# Onsager's bound, improved by the squares of the random-phase approximation: two N–H σ bonds of aminoborane

Aminoborane (BH₄N, SMILES BN). Bond lengths in Å: N–H5, N–H6 1.01. We keep 4 electrons in 4 localized RHF/def2-SVP orbitals, and freeze the other 12. Filled in the mean field: 1 = σ(N–H5), 2 = σ(N–H6). Empty: 3 = σ*(N–H5), 4 = σ*(N–H6).

H = Σ h_pq E_pq + ½ Σ (pq|rs) (E_pq E_rs − δ_qr E_ps), where E_pq = a†_p↑ a_q↑ + a†_p↓ a_q↓. It is defined by these rounded integrals, in millihartree, with h_pq = h_qp and (pq|rs) = (qp|rs) = (rs|pq). Any others are zero.
h11 = −2531, h22 = −2531, h33 = −1482, h44 = −1482, h12 = −205, h13 = −279, h14 = −50, h23 = −50, h24 = −279, h34 = −32
(11|11) = 774, (11|22) = 480, (11|33) = 683, (11|44) = 457, (22|22) = 774, (22|33) = 457, (22|44) = 683, (33|33) = 670, (33|44) = 436, (44|44) = 670
(12|12) = 22, (13|13) = 167, (14|14) = 22, (23|23) = 22, (24|24) = 167, (34|34) = 20
(11|12) = 25, (11|13) = 54, (11|14) = 1, (11|23) = 30, (11|24) = 121, (11|34) = −1, (22|12) = 25, (22|13) = 121, (22|14) = 30, (22|23) = 1, (22|24) = 54, (22|34) = −1, (33|12) = 15, (33|13) = 16, (33|14) = −2, (33|23) = 23, (33|24) = 117, (33|34) = −5, (44|12) = 15, (44|13) = 117, (44|14) = 23, (44|23) = −2, (44|24) = 16, (44|34) = −5
(12|13) = 12, (12|14) = 18, (12|23) = 18, (12|24) = 12, (12|34) = 16, (13|14) = 3, (13|23) = −6, (13|24) = 57, (13|34) = −8, (14|23) = 15, (14|24) = −6, (14|34) = 18, (23|24) = 3, (23|34) = 18, (24|34) = −8

Proved bounds are rounded outwards, the gaps between them come from the printed numbers, and a number after “at most” is rounded up. Means, estimates and other approximate numbers below are rounded one at a time, so a list of them can miss its exact total in the last digit, and one that shows as zero may just be small. The bounds and gains that are used to compare choices come from unrounded coefficients, so a proof with rounded ones can differ from them. Choices that are combined are tuned again together, so their gains do not simply add.

The aim is to bound the lowest energy E of 4 electrons from below, by writing H as nonnegative operators plus a one-electron operator. Write E12 for E_pq with p = 1 and q = 2, n1 = E11, T12 = E12 + E21 and |A|² = A†A.

## The repulsion as a sum of squares

Measure the densities from their mean-field values: δn1 = n1 − 2, δn2 = n2 − 2, δn3 = n3 and δn4 = n4. Let X_pq be δn_p for p = q and T_pq for p < q, and W = ½ Σ (pq|rs) X_pq X_rs, summed over p ≤ q and r ≤ s. Then H − W = Σ h_pq E_pq + J − S. Here J is the mean field's Hartree potential less its Hartree energy, and S = ½ Σ (pr|rq) E_pq is the self-interaction:
J = −5016 + 2508 n1 + 2508 n2 + 2280 n3 + 2280 n4 + 100 T12 + 350 T13 + 62 T14 + 62 T23 + 350 T24 − 4 T34
S = 492.5 n1 + 492.5 n2 + 439.5 n3 + 439.5 n4 + 19 T12 + 53 T13 + 14 T14 + 14 T23 + 53 T24 − 2 T34

Completing the square in each X in turn (a Cholesky factorization) writes W as a sum of squares of Hermitian operators, whose weights are all positive: δn1 387, δn2 238, δn3 32, δn4 32, T12 9.6, T13 60, T14 2.4, T23 2.3, T24 38, T34 0.79. Dropping W, as Onsager did, leaves
H ≥ −5016 − 515.5 n1 − 515.5 n2 + 358.5 n3 + 358.5 n4 − 124 T12 + 18 T13 − 2 T14 − 2 T23 + 18 T24 − 34 T34
A one-electron operator is least when the lowest eigenvectors of its matrix are filled with two electrons each. Its eigenvalues, rounded down, are −639.8, −392.1, 324.7 and 393, so E ≥ −5016 − 2·639.8 − 2·392.1 = −7079.8. Here and below, weights and slacks are shown rounded, but the weights' signs and the bounds on the eigenvalues were checked in exact arithmetic.

## A trial state

H is small enough to diagonalize numerically, so we use the ground state and its energy to choose a short trial state, allowing up to seven configurations and 26 determinants in all. For an upper bound, mix these configurations, where |↑↓02⟩ means a†_1↑ a†_2↓ a†_4↑ a†_4↓ acting on the vacuum, and so on:
φ1 = |2200⟩
φ2 = |2002⟩ + |0220⟩
φ3 = |↑↑↓↓⟩ + |↑↓↑↓⟩ − 2|↑↓↓↑⟩ − 2|↓↑↑↓⟩ + |↓↑↓↑⟩ + |↓↓↑↑⟩
φ4 = |↑↓20⟩ − |↓↑20⟩ + |↑↓02⟩ − |↓↑02⟩
φ5 = |2020⟩ + |0202⟩
The determinant |2200⟩ has the energy −2·2531 − 2·2531 + 774 + 774 + 4·480 − 2·22 = −6700. By the Slater–Condon rules, the lower triangle of ⟨φi|H + 6700|φj⟩ is
φ1: 0
φ2: 334, 3804
φ3: −342, −492, 24168
φ4: 24, −576, −504, 7828
φ5: 44, 84, 192, −576, 5032
Take ψ = 100 φ1 − 9 φ2 + φ3 − φ4 − φ5. Then ⟨ψ|H + 6700|ψ⟩ = −338576 and ⟨ψ|ψ⟩ = 10180, so E ≤ −6700 − 338576/10180 ≤ −6733.2.

## Where the slack is

Dropping W treats every X as if it could stay at zero. But in |2200⟩ a transition density T_ia, from an orbital i to an emptier orbital a, has ⟨T_ia²⟩ = n_i − n_a, so the loss should be near ½ Σ (n_i − n_a)(ia|ia) = 167 + 22 + 22 + 167 = 378. The bounds are in fact about 346.6 apart, of which ⟨W⟩ in ψ is 314.7, and 31.8 is the one-electron operator's mean in ψ above its minimum. Rounding accounts for the remaining 0.1.

## Squares that nearly vanish on the ground state

The de-excitation E_ia gives zero on the mean-field state, so a square built around it wastes little. With a little T_ia added, w E_ia + c T_ia = (w + c) E_ia + c E_ai has the form of an annihilation operator of the random-phase approximation. For any C = Σ c_pq X_pq and w > 0,
|w E_ia + C|²/w = w E_ai E_ia + ½ (T_ia C + C T_ia) + C²/w + ½ [E_ai − E_ia, C].
The two middle terms come out of W. The commutator is a one-electron operator, by [E_pq, E_rs] = δ_qr E_ps − δ_ps E_rq. The first term has to be paid for by the gap between the two orbitals' levels, which are the coefficients of n_i and n_a in the bound on H above. The operator E_ai E_ia is at most 2, and vanishes if a is empty or i is full, so for any split w = u + v with u, v ≥ 0,
2u (2 − n_i) + 2v n_a − w E_ai E_ia ≥ 0.
Subtracting this from H raises level i by 2u and lowers level a by 2v. For an estimate take C = c T_ia alone. It uses up the term ½ K T_ia² of W, where K = (ia|ia), when c + c²/w = K/2, and its commutator c (n_a − n_i) then gains c for each electron that i has more than a. The levels meet when 2w + 2c reaches their gap Δ, which gives c = KΔ/(2K + 2Δ).

| excitation i → a | K | Δ | c | w | estimated gain |
| --- | --- | --- | --- | --- | --- |
| 1 → 3 | 167 | 874 | 70 | 367 | 140 |
| 1 → 4 | 22 | 874 | 10.7 | 426 | 21 |
| 2 → 3 | 22 | 874 | 10.7 | 426 | 21 |
| 2 → 4 | 167 | 874 | 70 | 367 | 140 |

Excitations that share an orbital have to share its distance from the Fermi level, so begin with the best set that share none, leaving out any that gains under a tenth as much as the largest. That is 1 → 3 and 2 → 4, for an estimated gain of 280. Once T_ia² is used up, W can stay positive only if its other terms with T_ia go too. So each further X_pq enters C with about (ia|pq)/(1 + 2c/w), less whatever any other squares already take of that coupling. Since all the levels have to fit around one Fermi level, we take w and its split into u and v from a numerical optimization of every coefficient, and then tune them to suit this rule for C.

For 1 → 3 take u = 140 and v = 140:
560 − 280 n1 + 280 n3 − 280 E31E13 ≥ 0
|280 E13 + C13|²/280 ≥ 0, with C13 = 66.2 T13 + 29 δn1 + 79 δn2 + 3 δn3 + 79 δn4 + 7 T12 + 2 T14 − 4 T23 + 19.1 T24 − 5 T34
½ [E31 − E13, C13] = −66.2 n1 + 66.2 n3 + 2 T12 + 13 T13 + 2.5 T14 + 3.5 T23 + T34

For 2 → 4 take u = 150 and v = 140:
600 − 300 n2 + 280 n4 − 290 E42E24 ≥ 0
|290 E24 + C24|²/290 ≥ 0, with C24 = 66.6 T24 + 80 δn1 + 30 δn2 + 80 δn3 + 4 δn4 + 8 T12 + 19.8 T13 − 4 T14 + 2 T23 − 5 T34
½ [E42 − E24, C24] = −66.6 n2 + 66.6 n4 + 2 T12 + 4 T14 + 2.5 T23 + 13 T24 + T34

Subtract all these nonnegative operators from H. An exact Cholesky factorization confirms that what remains of W is still a sum of squares. Its terms in the T_ia² are roughly
0.30 T13² + 11 T14² + 11 T23² + 0.30 T24²
Dropping it leaves
H ≥ −6176 − 169.3 n1 − 148.9 n2 + 12.3 n3 + 11.9 n4 − 128 T12 + 5 T13 − 8.5 T14 − 8 T23 + 5 T24 − 36 T34
Its eigenvalues, rounded down, are −287.6, −32.9, −23.9 and 50.2, so E ≥ −6176 − 2·287.6 − 2·32.9 = −6817.

The lower bound is at most 83.8 below the upper bound. Evaluating each nonnegative part in ψ shows where that slack lies.

| part | slack |
| --- | --- |
| the bound on E31E13 | 4.9 |
| the square for 1 → 3 | 9.2 |
| the bound on E42E24 | 5.1 |
| the square for 2 → 4 | 8.7 |
| what remains of W | 46.2 |
| the one-electron part | 9.7 |

## What to add next

- A square for another excitation takes its exchange integral out of W, but competes for the same gaps.
- The bound on E_ai E_ia is loose when both electrons have moved from i to a. Squares of pair operators can put that slack to use. A plain square leaves a loss of K − 2c = K²/(K + Δ), which is roughly twice the pair's true correlation energy, so they should win back about half of that.
- Any sum q of the δn is an integer, so q(q + 1) ≥ 0 and q(q − 1) ≥ 0. Subtracting a multiple of the first spends some of W to lower those orbitals' levels, and of the second to raise them, which can leave more room for u and v.
- A leftover term in T_ia lets the one-electron part mix i and a without paying any repulsion. Centring the squares on another density adds that density's potential, which can cancel the term.

With every coefficient optimized numerically, the inequalities used so far would give about −6815.2. The table has a selection of candidates. The last column is how much each candidate would add to that, optimized in the same way (computed, not proved).

| candidate | evidence | gain |
| --- | --- | --- |
| a square for 1 → 4 | what remains of W's T14² term is 21 in ψ, and level 4 is now 181 above level 1 | 13.3 |
| a square for 2 → 3 | what remains of W's T23² term is 21 in ψ, and level 3 is now 161 above level 2 | 13.3 |
| pair squares for 1 → 3 | ½ K²/(K + Δ) ≈ 13.4 | 12.1 |
| pair squares for 2 → 4 | ½ K²/(K + Δ) ≈ 13.4 | 12.1 |
| a downward shift of levels 2 and 4 | now at −149 and 12 | 0.0 |
| an upward shift of levels 2 and 4 | now at −149 and 12 | 0.0 |
| new centres | T14 has the coefficient −9, and level 4 is now 181 above level 1 | 3.8 |

Go through the best candidates in order of gain, keeping each that still adds enough to those already kept, up to three now and two more in a second and last round. What counts as enough is set afresh in each round, from its best gain and the distance to the upper bound. Take a square for 1 → 4, a square for 2 → 3 and pair squares for 1 → 3, for a bound of about −6772.8.

After that the others would add: pair squares for 2 → 4, 12.6; a downward shift of levels 2 and 4, 0.0; an upward shift of levels 2 and 4, 0.0; new centres, 0.7.

Take pair squares for 2 → 4 as well, for a bound of about −6760.2.

## The improved proof

Start again from Onsager's form of H, with new weights and with operators D in place of the C. The weights are found as before, and the D follow the same rule as the C. With that rule and the rounding, the proof can fall short of the optimized bound.

With the pair operator P_p = a_p↓ a_p↑, the bound on E_ai E_ia still holds after subtracting 2u |P_i†|² + 2v |P_a|². Put in their place 2u |P_i† + t P_a†|² + 2v |P_a + t P_i|², which nearly vanish if −t is near the amplitude for moving the pair from i to a. Since 2 (P_a†P_i + P_i†P_a) = T_ia² − 2 E_ai E_ia + n_a − n_i, 2|P_i|² ≤ n_i and 2|P_a†|² ≤ 2 − n_a, that gives
2u (2 − n_i) + 2v n_a + ½ s (T_ia² + n_a − n_i) + u t² (2 − n_a) + v t² n_i − w E_ai E_ia ≥ 0,
where s = 2 (u + v) t and w = u + v + s. We round u t² and v t² up.

For 1 → 3 take u = 120, v = 110 and s = 60, so that t ≈ 0.13:
484.2 − 268.1 n1 + 247.9 n3 + 30 T13² − 290 E31E13 ≥ 0
|290 E13 + D13|²/290 ≥ 0, with D13 = 44.7 T13 + 32 δn1 + 88 δn2 + 2 δn3 + 89 δn4 + 8 T12 + 2.5 T14 − 4.3 T23 + 21.8 T24 − 5 T34
½ [E31 − E13, D13] = −44.7 n1 + 44.7 n3 + 2.15 T12 + 15 T13 + 2.5 T14 + 4 T23 + 1.25 T34

For 2 → 4 take u = 120, v = 110 and s = 60, so that t ≈ 0.13:
484.2 − 268.1 n2 + 247.9 n4 + 30 T24² − 290 E42E24 ≥ 0
|290 E24 + D24|²/290 ≥ 0, with D24 = 44.7 T24 + 88 δn1 + 32 δn2 + 89 δn3 + 2 δn4 + 8 T12 + 21.8 T13 − 4.3 T14 + 2.5 T23 − 5 T34
½ [E42 − E24, D24] = −44.7 n2 + 44.7 n4 + 2.15 T12 + 4 T14 + 2.5 T23 + 15 T24 + 1.25 T34

For 1 → 4 take u = 20 and v = 22:
80 − 40 n1 + 44 n4 − 42 E41E14 ≥ 0
|42 E14 + D14|²/42 ≥ 0, with D14 = 8.4 T14 − 2 δn1 + 21 δn2 − 2 δn3 + 16 δn4 + 11 T12 + 0.4 T13 + 5.3 T23 − 0.6 T24 + 11 T34
½ [E41 − E14, D14] = −8.4 n1 + 8.4 n4 + 0.3 T12 − 5.5 T13 − 9 T14 + 5.5 T24 + 0.2 T34

For 2 → 3 take u = 20 and v = 23:
80 − 40 n2 + 46 n3 − 43 E32E23 ≥ 0
|43 E23 + D23|²/43 ≥ 0, with D23 = 8.5 T23 + 21 δn1 − 2 δn2 + 16 δn3 − 2 δn4 + 11 T12 − 0.6 T13 + 5.5 T14 + 0.4 T24 + 11 T34
½ [E32 − E23, D23] = −8.5 n2 + 8.5 n3 + 0.3 T12 + 5.5 T13 − 9 T23 − 5.5 T24 + 0.2 T34

Subtract all these nonnegative operators from H. An exact Cholesky factorization confirms that what remains of W is still a sum of squares. Its terms in the T_ia² are roughly
0.26 T13² + 0.13 T14² + 0.066 T23² + 0.26 T24²
Dropping it leaves
H ≥ −6144.4 − 154.3 n1 − 154.2 n2 + 11.4 n3 + 13.5 n4 − 128.9 T12 + 3 T13 + 0.5 T14 + 0.5 T23 + 3 T24 − 36.9 T34
Its eigenvalues, rounded down, are −283.2, −25.5, −24.5 and 49.4, so E ≥ −6144.4 − 2·283.2 − 2·25.5 = −6761.8.

The lower bound is at most 28.6 below the upper bound. Evaluating each nonnegative part in ψ shows where that slack lies.

| part | slack |
| --- | --- |
| the bound on E31E13 | 1.3 |
| the square for 1 → 3 | 2.4 |
| the bound on E42E24 | 1.3 |
| the square for 2 → 4 | 2.4 |
| the bound on E41E14 | 1.5 |
| the square for 1 → 4 | 4.3 |
| the bound on E32E23 | 1.5 |
| the square for 2 → 3 | 4.4 |
| what remains of W | 4.0 |
| the one-electron part | 5.4 |
| rounding of the total and of the rows above | 0.1 |

## Result

So −6761.8 ≤ E ≤ −6733.2 is proved for this Hamiltonian. The window is 28.6 millihartree wide, against the 33.2 by which the upper bound lies below the mean-field determinant. Diagonalizing in floating point gives E ≈ −6733.8, which isn't part of the proof.

# The same method for one O–O σ bond and three lone pairs of trioxidane with its O2–O3 bond stretched to 1.60 Å

Trioxidane (H₂O₃, SMILES OOO, with its heavy atoms numbered from the left), with its O2–O3 bond stretched from 1.39 to 1.60 Å. We keep 8 electrons in 5 delocalized RHF/6-31G orbitals, named by their main parts, and freeze the other 18. Filled in the mean field: 1 = sp(O3) + σ(O2–O3), 2 = sp(O3) − p(O1) − σ(O2–O3), 3 = p(O3), 4 = p(O1) − p(O3) − σ(O2–O3). Empty: 5 = σ*(O2–O3).

H = Σ h_pq E_pq + ½ Σ (pq|rs) (E_pq E_rs − δ_qr E_ps), where E_pq = a†_p↑ a_q↑ + a†_p↓ a_q↓. It is defined by these rounded integrals, in millihartree, with h_pq = h_qp and (pq|rs) = (qp|rs) = (rs|pq). Any others are zero.
h11 = −4627, h22 = −3634, h33 = −4033, h44 = −3275, h55 = −3577, h12 = −236, h13 = −20, h14 = 80, h15 = 388, h23 = −158, h24 = −491, h25 = −263, h34 = 356, h35 = −192, h45 = −346
(11|11) = 773, (11|22) = 494, (11|33) = 643, (11|44) = 404, (11|55) = 595, (22|22) = 476, (22|33) = 457, (22|44) = 440, (22|55) = 505, (33|33) = 673, (33|44) = 409, (33|55) = 531, (44|44) = 519, (44|55) = 406, (55|55) = 652
(12|12) = 103, (13|13) = 97, (14|14) = 44, (15|15) = 95, (23|23) = 43, (24|24) = 158, (25|25) = 129, (34|34) = 81, (35|35) = 42, (45|45) = 66
(11|12) = 91, (11|13) = 2, (11|14) = −18, (11|15) = −114, (11|23) = 50, (11|24) = 154, (11|25) = 51, (11|34) = −113, (11|35) = 49, (11|45) = 90, (22|12) = 10, (22|13) = −1, (22|14) = −3, (22|15) = 5, (22|23) = 16, (22|24) = 41, (22|25) = −6, (22|34) = −10, (22|35) = 1, (22|45) = 7, (33|12) = 84, (33|13) = 16, (33|14) = −7, (33|15) = −86, (33|23) = 43, (33|24) = 120, (33|25) = 85, (33|34) = −119, (33|35) = 62, (33|45) = 87, (44|12) = −5, (44|13) = 6, (44|14) = 7, (44|15) = −21, (44|23) = −37, (44|24) = −71, (44|25) = 28, (44|34) = 33, (44|35) = −12, (44|45) = −15, (55|12) = −21, (55|13) = −24, (55|14) = −45, (55|15) = −27, (55|23) = 51, (55|24) = 119, (55|25) = −46, (55|34) = −52, (55|35) = 8, (55|45) = 27
(12|13) = 19, (12|14) = 43, (12|15) = −19, (12|23) = 8, (12|24) = 47, (12|25) = 81, (12|34) = −46, (12|35) = 36, (12|45) = 52, (13|14) = −22, (13|15) = 5, (13|23) = 25, (13|24) = −20, (13|25) = 26, (13|34) = 3, (13|35) = −14, (13|45) = 16, (14|15) = 16, (14|23) = −17, (14|24) = −3, (14|25) = 30, (14|35) = 15, (14|45) = 3, (15|23) = 6, (15|24) = −12, (15|25) = −50, (15|34) = 36, (15|35) = −26, (15|45) = −42, (23|24) = 46, (23|25) = −5, (23|34) = −17, (23|35) = 13, (23|45) = 15, (24|25) = 15, (24|34) = −91, (24|35) = 28, (24|45) = 65, (25|34) = −34, (25|35) = 44, (25|45) = 69, (34|35) = −23, (34|45) = −55, (35|45) = 27

The aim is to bound the lowest energy E of 8 electrons from below, by writing H as nonnegative operators plus a one-electron operator.

## The repulsion as a sum of squares

Measure the densities from their mean-field values: δn1 = n1 − 2, δn2 = n2 − 2, δn3 = n3 − 2, δn4 = n4 − 2 and δn5 = n5. Then H − W = Σ h_pq E_pq + J − S.
J = −16270 + 4628 n1 + 3734 n2 + 4364 n3 + 3544 n4 + 4074 n5 + 360 T12 + 46 T13 − 42 T14 − 432 T15 + 144 T23 + 488 T24 + 316 T25 − 418 T34 + 200 T35 + 338 T45
S = 556 n1 + 454.5 n2 + 468 n3 + 434 n4 + 492 n5 + 36.5 T12 − 1.5 T14 − 35.5 T15 + 15.5 T23 + 32.5 T24 + 3.5 T25 − 17.5 T34 + 7.5 T35 + 10 T45

With exact Coulomb integrals W would be a sum of squares, but with these rounded ones, completing squares in the order δn1, δn2, δn3, δn4, δn5, T12, T13, T14, T15, T23, T24, T25 gives the last of them the weight −1.3. A numerical search for a cheap repair leads us to add 0.5 T14² + 0.5 T23² + 0.5 T24² + 0.5 T34² to W, and take it off again with T14² ≤ 8 − 2 n1 − 2 n4, T23² ≤ 8 − 2 n2 − 2 n3, T24² ≤ 8 − 2 n2 − 2 n4 and T34² ≤ 8 − 2 n3 − 2 n4. These hold because T_pq² is at most 0, 1, 4, 1 and 0 when orbitals p and q hold 0, 1, 2, 3 and 4 electrons.

Completing the square in each X in turn (a Cholesky factorization) writes W as a sum of squares of Hermitian operators, whose weights are all positive: δn1 387, δn2 80, δn3 62, δn4 49, δn5 37, T12 17, T13 44, T14 0.89, T15 3.6, T23 4.3, T24 6.9, T25 2.6, T34 0.88, T35 0.31, T45 0.18. Dropping W, as Onsager did, leaves
H ≥ −16286 − 554 n1 − 352.5 n2 − 135 n3 − 162 n4 + 5 n5 + 87.5 T12 + 26 T13 + 39.5 T14 − 8.5 T15 − 29.5 T23 − 35.5 T24 + 49.5 T25 − 44.5 T34 + 0.5 T35 − 18 T45
Its eigenvalues, rounded down, are −596.8, −329.5, −184.2, −102.9 and 14.6, so E ≥ −16286 − 2·596.8 − 2·329.5 − 2·184.2 − 2·102.9 = −18712.8.

## A trial state

H is small enough to diagonalize numerically, so we use the ground state and its energy to choose a short trial state, allowing up to seven configurations and 26 determinants in all. For an upper bound, mix these configurations, where |2↑2↓2⟩ means a†_1↑ a†_1↓ a†_2↑ a†_3↑ a†_3↓ a†_4↓ a†_5↑ a†_5↓ acting on the vacuum, and so on:
φ1 = |22220⟩
φ2 = |20222⟩
φ3 = |2↑2↓2⟩ − |2↓2↑2⟩
φ4 = |22202⟩
φ5 = |↑↓222⟩ − |↓↑222⟩
φ6 = |2↑↓22⟩ − |2↓↑22⟩
φ7 = |↑22↓2⟩ − |↓22↑2⟩
The determinant |22220⟩ has the energy −2·4627 − 2·3634 − 2·4033 − 2·3275 + 773 + 476 + 673 + 519 + 4·494 + 4·643 + 4·404 + 4·457 + 4·440 + 4·409 − 2·103 − 2·97 − 2·44 − 2·43 − 2·158 − 2·81 = −18361. By the Slater–Condon rules, the lower triangle of ⟨φi|H + 18361|φj⟩ is
φ1: 0
φ2: 129, 1056
φ3: −138, 258, 2332
φ4: 66, 158, 482, 1075
φ5: 100, −2, 186, 6, 2598
φ6: −88, 82, 334, 182, 58, 1648
φ7: 84, −94, −34, −112, 54, −132, 2276
Take ψ = 100 φ1 − 13 φ2 + 8 φ3 − 9 φ4 − 4 φ5 + 5 φ6 − 4 φ7. Then ⟨ψ|H + 18361|ψ⟩ = −485305 and ⟨ψ|ψ⟩ = 10492, so E ≤ −18361 − 485305/10492 ≤ −18407.2.

## Where the slack is

Dropping W treats every X as if it could stay at zero. But in |22220⟩ a transition density T_ia, from an orbital i to an emptier orbital a, has ⟨T_ia²⟩ = n_i − n_a, so the loss should be near ½ Σ (n_i − n_a)(ia|ia) = 95 + 129 + 42 + 66 = 332. The bounds are in fact about 305.6 apart, of which ⟨W⟩ in ψ is 249.8, and 55.7 is the one-electron operator's mean in ψ above its minimum. Making W positive costs 0.1.

## Squares that nearly vanish on the ground state

| excitation i → a | K | Δ | c | w | estimated gain |
| --- | --- | --- | --- | --- | --- |
| 1 → 5 | 95 | 559 | 40.6 | 239 | 81 |
| 2 → 5 | 129 | 357.5 | 47.4 | 131 | 95 |
| 3 → 5 | 42 | 140 | 16 | 54 | 32 |
| 4 → 5 | 66 | 167 | 23.7 | 60 | 47 |

Excitations that share an orbital have to share its distance from the Fermi level, so begin with the best set that share none, leaving out any that gains under a tenth as much as the largest. That is 2 → 5 alone, for an estimated gain of 95. Once T_ia² is used up, W can stay positive only if its other terms with T_ia go too. So each further X_pq enters C with about (ia|pq)/(1 + 2c/w), less whatever any other squares already take of that coupling.

For 2 → 5 take u = 73 and v = 0:
292 − 146 n2 − 73 E52E25 ≥ 0
|73 E25 + C25|²/73 ≥ 0, with C25 = 40.9 T25 + 24 δn1 − 3 δn2 + 40 δn3 + 13 δn4 − 22 δn5 + 38 T12 + 12 T13 + 14 T14 − 23 T15 − 2 T23 + 7 T24 − 16 T34 + 21 T35 + 32 T45
½ [E52 − E25, C25] = −40.9 n2 + 40.9 n5 + 11.5 T12 + 19 T15 − 10.5 T23 − 16 T24 + 9.5 T25 − T35 + 3.5 T45

Subtract all these nonnegative operators from H. An exact Cholesky factorization confirms that what remains of W is still a sum of squares. Its terms in the T_ia² are roughly
40 T15² + 0.68 T25² + 15 T35² + 19 T45²
Dropping it leaves
H ≥ −16578 − 554 n1 − 165.6 n2 − 135 n3 − 162 n4 − 35.9 n5 + 76 T12 + 26 T13 + 39.5 T14 − 27.5 T15 − 19 T23 − 19.5 T24 + 40 T25 − 44.5 T34 + 1.5 T35 − 21.5 T45
Its eigenvalues, rounded down, are −577.3, −195.5, −157.8, −102.8 and −19.4, so E ≥ −16578 − 2·577.3 − 2·195.5 − 2·157.8 − 2·102.8 = −18644.8.

The lower bound is at most 237.6 below the upper bound.

| part | slack |
| --- | --- |
| the bound on E52E25 | 3.8 |
| the square for 2 → 5 | 37.3 |
| making W positive | 0.1 |
| what remains of W | 142.3 |
| the one-electron part | 54.1 |

## What to add next

With every coefficient optimized numerically, the inequalities used so far would give about −18635.8. The table has a selection of candidates. The last column is how much each candidate would add to that, optimized in the same way (computed, not proved).

| candidate | evidence | gain |
| --- | --- | --- |
| a square for 1 → 5 | what remains of W's T15² term is 77 in ψ, and level 5 is now 518 above level 1 | 62.9 |
| a square for 3 → 5 | what remains of W's T35² term is 29 in ψ, and level 5 is now 99 above level 3 | 33.1 |
| a square for 4 → 5 | what remains of W's T45² term is 30 in ψ, and level 5 is now 126 above level 4 | 53.5 |
| pair squares for 2 → 5 | ½ K²/(K + Δ) ≈ 17.1 | 15.6 |
| a downward shift of level 3 | now at −135 | 0.1 |
| an upward shift of level 5 | now at −36 | 0.7 |
| new centres | T25 has the coefficient 40, and level 5 is now 130 above level 2 | 27.1 |

Take a square for 1 → 5, a square for 4 → 5 and new centres, for a bound of about −18503.7. We also tried a square for 3 → 5 on top of the first two, but the gain was only 5.8.

After that the others would add: a square for 3 → 5, 16.2; pair squares for 2 → 5, 9.3; a downward shift of level 3, 0.1; an upward shift of level 5, 1.8.

Take a square for 3 → 5 as well, for a bound of about −18487.5.

## The improved proof

Start again from Onsager's form of H, with new weights and with operators D in place of the C.

For 2 → 5 take u = 107 and v = 0:
428 − 214 n2 − 107 E52E25 ≥ 0
|107 E25 + D25|²/107 ≥ 0, with D25 = 42.5 T25 + 8 δn1 − 4 δn2 + 30 δn3 + 19 δn4 − 34 δn5 + 39 T12 + 15 T13 + 18 T14 − 11.2 T15 − 6 T23 − 3 T24 − 9 T34 + 17.6 T35 + 26.6 T45
½ [E52 − E25, D25] = −42.5 n2 + 42.5 n5 + 5.6 T12 + 19.5 T15 − 8.8 T23 − 13.3 T24 + 15 T25 − 3 T35 − 1.5 T45

For 1 → 5 take u = 187 and v = 0:
748 − 374 n1 − 187 E51E15 ≥ 0
|187 E15 + D15|²/187 ≥ 0, with D15 = 37.9 T15 − 73 δn1 + 4 δn2 − 50 δn3 − 15 δn4 − 21 δn5 − 5 T12 + 6 T13 + 14 T14 + 5 T23 − 3 T24 − 19.6 T25 + 20 T34 − 13 T35 − 20.6 T45
½ [E51 − E15, D15] = −37.9 n1 + 37.9 n5 + 9.8 T12 + 6.5 T13 + 10.3 T14 − 26 T15 − 2.5 T25 + 3 T35 + 7 T45

For 4 → 5 take u = 32 and v = 0:
128 − 64 n4 − 32 E54E45 ≥ 0
|32 E45 + D45|²/32 ≥ 0, with D45 = 15.6 T45 + 33 δn1 + 5 δn2 + 28 δn3 − 13 δn4 + 19 δn5 + 15 T12 + 6 T13 − 2 T14 − 3.5 T15 + 9 T23 + 32 T24 + 7.9 T25 − 22 T34 + 4.6 T35
½ [E54 − E45, D45] = −15.6 n4 + 15.6 n5 + 1.75 T14 − T15 − 3.95 T24 + 16 T25 − 2.3 T34 − 11 T35 − 16 T45

For 3 → 5 take u = 22 and v = 0:
88 − 44 n3 − 22 E53E35 ≥ 0
|22 E35 + D35|²/22 ≥ 0, with D35 = 10.7 T35 + 13 δn1 + δn2 + 19 δn3 − 8 δn4 + 5 δn5 + 9 T12 − 10 T13 + 6 T14 − 1.5 T15 + 7 T23 + 10 T24 + 3.6 T25 − 5 T34 + 3.1 T45
½ [E53 − E35, D35] = −10.7 n3 + 10.7 n5 + 0.75 T13 − 5 T15 − 1.8 T23 + 3.5 T25 − 1.55 T34 + 7 T35 − 2.5 T45

To recentre, replace each X by X − x in the D and in what remains of W, and each E_ia in its square by E_ia − x_ia/2. These squares stay nonnegative, and the commutators don't change. The x are tuned numerically along with the weights, and x_ia tends to have the opposite sign to the leftover coefficient of T_ia:
−0.02 for δn1, −0.08 for δn2, −0.1 for δn3, −0.12 for δn4, 0.34 for δn5, −0.1 for T12, −0.04 for T15, 0.02 for T23, −0.02 for T24, 0.08 for T25, 0.22 for T34, −0.1 for T35, 0.2 for T45
The old squares minus the new ones is linear in the X, and joins the one-electron part. It is Σ (pq|rs) x_pq (X_rs − ½ x_rs) + ½ Σ w x_ia (T_ia − ½ x_ia), plus 2ε x_pq (T_pq − ½ x_pq) for each term ε T_pq² that was added to W. That comes to
−98.0258 + 20.24 n1 + 22.16 n2 + 0.06 n3 + 1.3 n4 + 58.86 n5 − 24.72 T12 − 4.3 T13 − 18.56 T14 − 3.34 T15 + 11.68 T23 + 15.52 T24 − 18.02 T25 + 4.58 T34 − 7.4 T35 + 2.52 T45

Subtract all these nonnegative operators from H. An exact Cholesky factorization confirms that what remains of W is still a sum of squares. Its terms in the T_ia² are roughly
0.26 T15² + 0.53 T25² + 0.64 T35² + 0.48 T45²
Dropping it leaves
H ≥ −17776.0258 − 121.86 n1 − 73.84 n2 − 80.24 n3 − 81.1 n4 − 42.84 n5 + 47.38 T12 + 14.45 T13 + 8.89 T14 + 0.66 T15 − 7.22 T23 − 2.73 T24 − 0.52 T25 − 36.07 T34 − 2.9 T35 − 2.48 T45
Its eigenvalues, rounded down, are −158.8, −109.6, −45.2, −43.9 and −42.6, so E ≥ −17776.0258 − 2·158.8 − 2·109.6 − 2·45.2 − 2·43.9 = −18491.0258.

The lower bound is at most 83.9 below the upper bound.

| part | slack |
| --- | --- |
| the bound on E52E25 | 5.6 |
| the square for 2 → 5 | 14.0 |
| the bound on E51E15 | 1.1 |
| the square for 1 → 5 | 16.5 |
| the bound on E54E45 | 1.0 |
| the square for 4 → 5 | 9.2 |
| the bound on E53E35 | 0.1 |
| the square for 3 → 5 | 11.3 |
| making W positive | 0.1 |
| what remains of W | 17.7 |
| the one-electron part | 7.2 |
| rounding of the total and of the rows above | 0.1 |

## Result

So, rounding outwards, −18491.1 ≤ E ≤ −18407.2 is proved for this Hamiltonian. The window is 83.9 millihartree wide, against the 46.2 by which the upper bound lies below the mean-field determinant. Diagonalizing in floating point gives E ≈ −18415.5, which isn't part of the proof.